Building the Kantorovich potential of five dipoles on 11 sites of a honeycomb lattice

A finite lattice model has five dipoles, at most one per site. Along two unit vectors at 60°, the sites are A (3,0), B (4,0), C (2,1), D (4,1), E (0,2), F (2,2), G (3,2), H (1,3), J (3,3), K (1,4), L (2,4):

      A B
     C   D
  E   F G
     H   J
      K L

The dipolar pair energy 216/r³ is rounded to w = 216, 42, 27, 12, 8, 5, 5 at squared distances r² = 1, 3, 4, 7, 9, 12, 13. The mean occupations are ρ = A 0.8, B 0.2, C 0.8, D 0.2, E 0.4, F 0.6, G 0.2, H 0.6, J 0.6, K 0.2, L 0.4. A plan is a mixture of configurations (lists of occupied sites) with these means, and V is the least mean repulsion of any plan. No quantum state with these occupations has less.

The pair energies are
    B   C   D  E   F   G   H   J   K   L
A 216 216  42 12  42  27  12   8   5   5
B      42 216  5  27  42   8  12   5   5
C          27 42 216  42  42  12  12   8
D              5  42 216  12  42   8  12
E                 27   8  42   5  12   5
F                    216 216  42  42  27
G                         42 216  27  42
H                             27 216  42
J                                 42 216
K                                    216

Given any potential u on the sites, call a configuration's repulsion minus its sum of u its net energy. If c is the lowest of the 462 net energies, averaging gives V ≥ c + Σ u_i ρ_i. Start from the Hartree potential Σ_{j≠i} w_ij ρ_j, rounded: u = A 275, B 291, C 379, D 208, E 96, F 448, G 417, H 278, J 208, K 293, L 238. The lowest is BCGHL, with c = 315 − 291 − 379 − 417 − 278 − 238 = −1288, so V ≥ −1288 + 1459 = 171.

If every lowest configuration has at most k dipoles in a set S, but ρ(S) > k, raising u on S by δ gains δ(ρ(S) − k), until a fuller configuration ties. Each step scans many sets for an S with a large gain. It lists the configurations that are lowest, then one that ties with them soonest and its present net energy. A site written twice counts double, and is raised by 2δ.
1. S = ACEFHJL has ρ = 4.2 but gets 3 from BCGHL. ACGHL has 4 there, at 478 − 275 − 379 − 417 − 278 − 238 = −1109, so δ = 179. Now u = (454, 291, 558, 208, 275, 627, 417, 457, 387, 293, 417), c = −1825, V ≥ 385.8.
2. S = CDJ has ρ = 1.6 but gets 1 from ACGHL, BCGHL. BCEHJ has 2 there, at 237 − 291 − 558 − 275 − 457 − 387 = −1731, so δ = 94. Now u = (454, 291, 652, 302, 275, 627, 417, 457, 481, 293, 417), c = −1919, V ≥ 442.2.
3. S = F has ρ = 0.6 but gets none from ACGHL, BCEHJ, BCGHL. BCEFJ has 1 there, at 430 − 291 − 652 − 275 − 627 − 481 = −1896, so δ = 23. Now u = (454, 291, 652, 302, 275, 650, 417, 457, 481, 293, 417), c = −1919, V ≥ 456.
4. S = ABCDEFHKL has ρ = 4.2 but gets 4 from ACGHL, BCEFJ, BCEHJ, BCGHL. CDEFL has 5 there, at 411 − 652 − 302 − 275 − 650 − 417 = −1885, so δ = 34. Now u = (488, 325, 686, 336, 309, 684, 417, 491, 481, 327, 451), c = −2055, V ≥ 462.8.
5. S = FH has ρ = 1.2 but gets 1 from ACGHL, BCEFJ, BCEHJ, BCGHL, CDEFL. BCFHJ has 2 there, at 644 − 325 − 686 − 684 − 491 − 481 = −2023, so δ = 32. Now u = (488, 325, 686, 336, 309, 716, 417, 523, 481, 327, 451), c = −2087, V ≥ 469.2.
6. S = ACF has ρ = 2.2 but gets at most 2 from ACGHL, BCEFJ, BCEHJ, BCFHJ, BCGHL, CDEFL. ACFHJ has 3 there, at 833 − 488 − 686 − 716 − 523 − 481 = −2061, so δ = 26. Now u = (514, 325, 712, 336, 309, 742, 417, 523, 481, 327, 451), c = −2139, V ≥ 474.4.
7. S = ABCDEHK has ρ = 3.2 but gets 3 from ACFHJ, ACFJK, ACGHL, BCEFJ, BCFHJ, CDEFL. ACDHJ has 4 there, at 440 − 514 − 712 − 336 − 523 − 481 = −2126, so δ = 13. Now u = (527, 338, 725, 349, 322, 742, 417, 536, 481, 340, 451), c = −2178, V ≥ 477.
8. S = AE has ρ = 1.2 but gets at most 1 from ACDHJ, ACFHJ, ACFJK, ACGHL, BCEFJ, BCFHJ, CDEFL. ACEFJ has 2 there, at 622 − 527 − 725 − 322 − 742 − 481 = −2175, so δ = 3. Now u = (530, 338, 725, 349, 325, 742, 417, 536, 481, 340, 451), c = −2181, V ≥ 477.6.
9. S = ABBDFHKL has ρ = 3.2 but gets at most 3 from ACDHJ, ACEFJ, ACFHJ, ACFJK, ACGHL, AEFHJ, AEFJK, BCEFJ, CDEFL. ADEFL has 4 there, at 219 − 530 − 349 − 325 − 742 − 451 = −2178, so δ = 3. Now u = (533, 344, 725, 352, 325, 745, 417, 539, 481, 343, 454), c = −2190, V ≥ 478.2.
10. S = AABBCCDEEFHHKKL has ρ = 7.2 but gets 7 from ACDHJ, ACFHJ, ACFJK, ACGHL, ADEFL, AEFHJ, AEFJK, BCEFJ, BCFHJ, CDEFL. BCEFL has 8 there, at 404 − 344 − 725 − 325 − 745 − 454 = −2189, so δ = 1. Now u = (535, 346, 727, 353, 327, 746, 417, 541, 481, 345, 455), c = −2197, V ≥ 478.4.

The lowest configurations can now be mixed into ρ, and such a plan attains the bound:
probability | configuration | repulsion | sum of u
0.2 | ACDHJ | 216 + 42 + 12 + 8 + 27 + 42 + 12 + 12 + 42 + 27 = 440 | 2637
0.2 | ACFHJ | 216 + 42 + 12 + 8 + 216 + 42 + 12 + 216 + 42 + 27 = 833 | 3030
0.2 | ACGHL | 216 + 27 + 12 + 5 + 42 + 42 + 8 + 42 + 42 + 42 = 478 | 2675
0.2 | AEFJK | 12 + 42 + 8 + 5 + 27 + 5 + 12 + 42 + 42 + 42 = 237 | 2434
0.2 | BCEFL | 42 + 5 + 27 + 5 + 42 + 216 + 8 + 27 + 5 + 27 = 404 | 2601
Hence V = 0.2·440 + 0.2·833 + 0.2·478 + 0.2·237 + 0.2·404 = 478.4, which is 251.28 below the mean field, Σ_{i<j} w_ij ρ_i ρ_j = 729.68. Relative to that 251.28, the gap was 122% initially, 14% after step 2, 3.7% after step 5, 0.32% after step 8 and 0.080% after step 9.